Weighted cluster bounds for the Hubbard model with exchange on the hexagonal close-packed lattice at n = 5/6

Spin-½ electrons move on an infinite three-dimensional lattice with sites A and B in each cell. Each cell's bonds, with the far end's cell offset in brackets, are of two types:
  α: A–B, B–A(1,0,0), B–A(0,1,0), B–A(0,0,1), B–A(1,0,1), B–A(0,1,1)
  β: A–A(1,0,0), B–B(1,0,0), A–A(0,1,0), B–B(0,1,0), A–A(1,−1,0), B–B(1,−1,0)
Each site has twelve bonds.

  H = Σ_bonds [−t T_ij + J S_i·S_j] + Σ_sites U d_i,

with T_ij = Σ_σ (c†_iσ c_jσ + h.c.), n_i = n_i↑ + n_i↓, d_i = n_i↑ n_i↓ and S_i the spin at i. Here t = 1, J = 1 and U = 4. There are n = 5/6 electrons per site, or 5/3 per cell, and e is the ground-state energy per site. How well do clusters of 2 to 8 sites bound e from below?

Bounds are rounded outwards (lower ones down, upper ones up), and levels are rounded down unless marked “about”. Unless stated otherwise, gaps and percentages come from the printed numbers.

Single bonds. Sharing each site's terms equally among its bonds writes H − μ Σ n_i, with μ = −13.6, as a sum of two-site operators h.
  α, 6 per cell: h = −T_12 + S_1·S_2 + (1/3)(d_1 + d_2) + (17/15)(n_1 + n_2). Its covalent and even ionic singlets form [[91/60, −2], [−2, 2.6]]. With N = 0 to 4 electrons the lowest levels are 0, 2/15, 247/120 − (1/24)√2473 ≥ −0.0138, 41/15 and 5.2.
  β, 6 per cell: the same h as α.
A cell has ⟨Σ n_i⟩ = 5/3, so e ≥ [6 × (−0.0138) + 6 × (−0.0138) − 13.6 × 5/3]/2 ≥ −11.4162.

Upper bounds come from trial states. Uncorrelated sites, filled at random so as to minimize just the on-site terms, have energy 0. A Hartree–Fock state with no appreciable local spins and about equal densities on all sites gives e ≤ −2.1323. Separate rods holding 5/9 of the bonds, in matrix-product states of bond dimension 50, give e ≤ −1.5608. A gap is the distance from a lower bound to −2.1323, relative to the energy 2.1323 gained over the uncorrelated sites.

Anderson's clusters. Averaging a ground state over the lattice's symmetries keeps its energy and gives equivalent terms equal means. All sites are equivalent. So if a cluster operator h has the same total coefficient, for each type of term, as one cell of H − μ Σ n_i, then 2e − (5/3)μ = ⟨h⟩, which is at least the lowest level λ of h over all sectors of particle number and Sᶻ. Each bound has its own best μ, and a cluster's means refer to a mixture of the lowest states of h with the right density. The table gives the lower bound on e when each total is shared equally, and when the shares are optimized. Sites are named by position, so B100 is site B of cell (1,0,0).
row | sites | shape | bonds | largest sector | equal weights | optimized | gap | seconds
(a) | A000 B000 A010 | triangle | 2α 1β | 9 | −8.2204 | −8.1720 | 283% | <0.1
(b) | A000 B000 A010 A100 | complete graph | 3α 3β | 36 | −5.0891 | −5.0891 | 139% | <0.1
(c) | B000 A001 B001 A011 A101 | seven triangles | 6α 3β | 100 | −4.8718 | −4.4575 | 109% | 0.2
(d) | B000 A010 B010 A100 B100 A110 | eight triangles | 6α 6β | 400 | −4.3309 | −4.3309 | 103% | 0.2
(e) | A011 B100 A101 B101 A111 A201 | eight triangles | 6α 5β | 400 | −4.6400 | −4.1241 | 93% | 0.6
(f) | A000 B000 A010 B010 A100 B100 A110 | eleven triangles | 7α 8β | 1225 | −4.4278 | −4.1552 | 95% | 2
(g) | A021 B110 A111 B111 A121 A201 A211 | nine triangles | 6α 7β | 1225 | −4.3618 | −4.0064 | 88% | 2
(h) | A000 B000 A010 B010 A100 B100 A110 B110 | 14 triangles | 8α 10β | 4900 | −4.2617 | −3.9987 | 88% | 5
(i) | A010 B010 A020 A100 B100 A110 B110 A200 | 13 triangles | 7α 10β | 4900 | −4.5533 | −3.9397 | 85% | 10
With equal weights (f), (g) and (i) each lose to some smaller cluster. Optimized, (e) with 6 sites beats every equal-weight row. At equal size, optimized (e) beats (d), (g) beats (f) and (i) beats (h) despite having fewer bonds.

Number the sites as listed, from 1. Row (a) has bonds α 12 23, β 13. Its optimized weights, at μ = 3.77, round to
  h = −6(T_12 + T_23)/2 − 6 T_13 + 6(S_1·S_2 + S_2·S_3)/2 + 6 S_1·S_3 + 6.65(d_1 + d_3)/2 + 1.35 d_2 − 4.37(n_1 + n_3)/2 − 3.17 n_2.
With 0, 1, 2, … electrons the lowest levels are about 0.00, −10.61, −22.629, −22.626, −22.622, −14.22, −7.08. The proved minimum gives e ≥ [−22.6289 + 3.77 × 5/3]/2 ≥ −8.1728. A separate certificate, not shown, has less rounded coefficients, and its own minimum over all particle numbers gives −8.1720.

Row (c) has bonds α 12 14 15 23 34 35, β 24 25 45. Its optimized weights, at μ = 4.28, round to
  h = −6(T_12 + T_14 + T_15 + T_23 + T_34 + T_35)/6 − 6(T_24 + T_25 + T_45)/3 + 6(S_1·S_2 + S_1·S_4 + S_1·S_5 + S_2·S_3 + S_3·S_4 + S_3·S_5)/6 + 6(S_2·S_4 + S_2·S_5 + S_4·S_5)/3 + 1.02(d_1 + d_3)/2 + 6.98(d_2 + d_4 + d_5)/3 − 1.11(n_1 + n_3)/2 − 7.45(n_2 + n_4 + n_5)/3.
The levels are about 0.00, −7.36, −15.22, −15.76, −16.049, −16.049, −16.051, −14.77, −13.69, −10.96, −9.12. The proved minimum gives e ≥ [−16.0507 + 4.28 × 5/3]/2 ≥ −4.4587. A separate certificate with less rounded coefficients gives −4.4575.

Row (e) has bonds α 23 25 26 34 45 46, β 13 15 35 36 56. Its optimized weights, at μ = 2.77, round to
  h = −4.82(T_23 + T_25 + T_34 + T_45)/4 − 1.18(T_26 + T_46)/2 − 1.98(T_13 + T_15)/2 − 1.05 T_35 − 2.97(T_36 + T_56)/2 + 4.16(S_2·S_3 + S_2·S_5 + S_3·S_4 + S_4·S_5)/4 + 1.84(S_2·S_6 + S_4·S_6)/2 + 0.48(S_1·S_3 + S_1·S_5)/2 + 2.43 S_3·S_5 + 3.09(S_3·S_6 + S_5·S_6)/2 + 0.56 d_1 + 0.82(d_2 + d_4)/2 + 5.95(d_3 + d_5)/2 + 0.67 d_6 + 0.06 n_1 − 1.02(n_2 + n_4)/2 − 3.71(n_3 + n_5)/2 − 0.87 n_6.
The levels are about 0.00, −5.69, −11.83, −12.32, −12.866, −12.869, −12.867, −12.860, −12.53, −10.96, −10.28, −6.33, −3.08. The proved minimum gives e ≥ [−12.8688 + 2.77 × 5/3]/2 ≥ −4.1261. A separate certificate with less rounded coefficients gives −4.1241.

Row (h) has bonds α 12 23 25 34 47 56 67 78, β 13 15 24 26 35 37 46 48 57 68. In its certificate, at μ = 1.88, h is the sum over rows of the coefficient times the average of the operators.
operators | equal share | mean at equal shares (uncertified) | optimized coefficient, rounded
T_ij on α bonds, total −6:
  T_12, T_78 | 1/4 | 1.12 | −0.9
  T_23, T_25, T_47, T_67 | 1/2 | 0.88 | −3.42
  T_34, T_56 | 1/4 | 1.23 | −1.68
T_ij on β bonds, total −6:
  T_13, T_15, T_48, T_68 | 2/5 | 0.57 | −1.09
  T_24, T_26, T_37, T_57 | 2/5 | 0.30 | −3.16
  T_35, T_46 | 1/5 | −0.05 | −1.75
d_i, total 8:
  d_1, d_8 | 1/4 | 0.10 | −0.02
  d_2, d_7 | 1/4 | 0.08 | 3.35
  d_3, d_4, d_5, d_6 | 1/2 | 0.12 | 4.67
S_i·S_j on α bonds, total 6:
  S_1·S_2, S_7·S_8 | 1/4 | −0.19 | 1.82
  S_2·S_3, S_2·S_5, S_4·S_7, S_6·S_7 | 1/2 | −0.10 | 3.25
  S_3·S_4, S_5·S_6 | 1/4 | −0.28 | 0.93
S_i·S_j on β bonds, total 6:
  S_1·S_3, S_1·S_5, S_4·S_8, S_6·S_8 | 2/5 | −0.05 | 3.34
  S_2·S_4, S_2·S_6, S_3·S_7, S_5·S_7 | 2/5 | −0.01 | 1.98
  S_3·S_5, S_4·S_6 | 1/5 | −0.06 | 0.68
n_i, total −3.76:
  n_1, n_8 | 1/4 | 0.85 | −0.18
  n_2, n_7 | 1/4 | 0.70 | −1.53
  n_3, n_4, n_5, n_6 | 1/2 | 0.89 | −2.05
The levels are about 0.00, −4.02, −8.16, −9.23, −10.52, −10.85, −11.132, −11.132, −11.133, −10.75, −10.43, −9.46, −8.78, −6.63, −4.59, −1.98, 0.48. The proved minimum gives e ≥ [−11.1329 + 1.88 × 5/3]/2 ≥ −3.9998. A separate certificate with less rounded coefficients gives −3.9987. Equal weights let ⟨T_13⟩ exceed ⟨T_35⟩ by 0.62, and the optimum brings both to about 0.50.

Reweighting (h) gains 0.2630, or 12% of its gap at equal weights. By the unrounded bounds of separate runs, reweighting only T_ij gives 68% of that gain, only S_i·S_j gives 42%, only n_i gives 14% and only d_i gives 3%. Reweighting all but T_ij gives 46%, all but S_i·S_j gives 87%, all but n_i gives 89% and all but d_i gives 88%.

The gap 1.8664 of (h) splits among the terms of H by the difference of their uncertified means:
term | coefficient per site | mean in the bound | in the best trial state | part of the gap
T_ij on α bonds | −3 | 0.74896 | 0.45199 | 0.891
T_ij on β bonds | −3 | 0.49676 | 0.45198 | 0.134
d_i | 4 | 0.09225 | 0.17361 | 0.325
S_i·S_j on α bonds | 3 | −0.13113 | −0.01915 | 0.336
S_i·S_j on β bonds | 3 | −0.07903 | −0.01915 | 0.180

Result: −3.9397 ≤ e ≤ −2.1323, a gap of 85%. The lower bound comes from row (i), by a separate certificate that is not shown.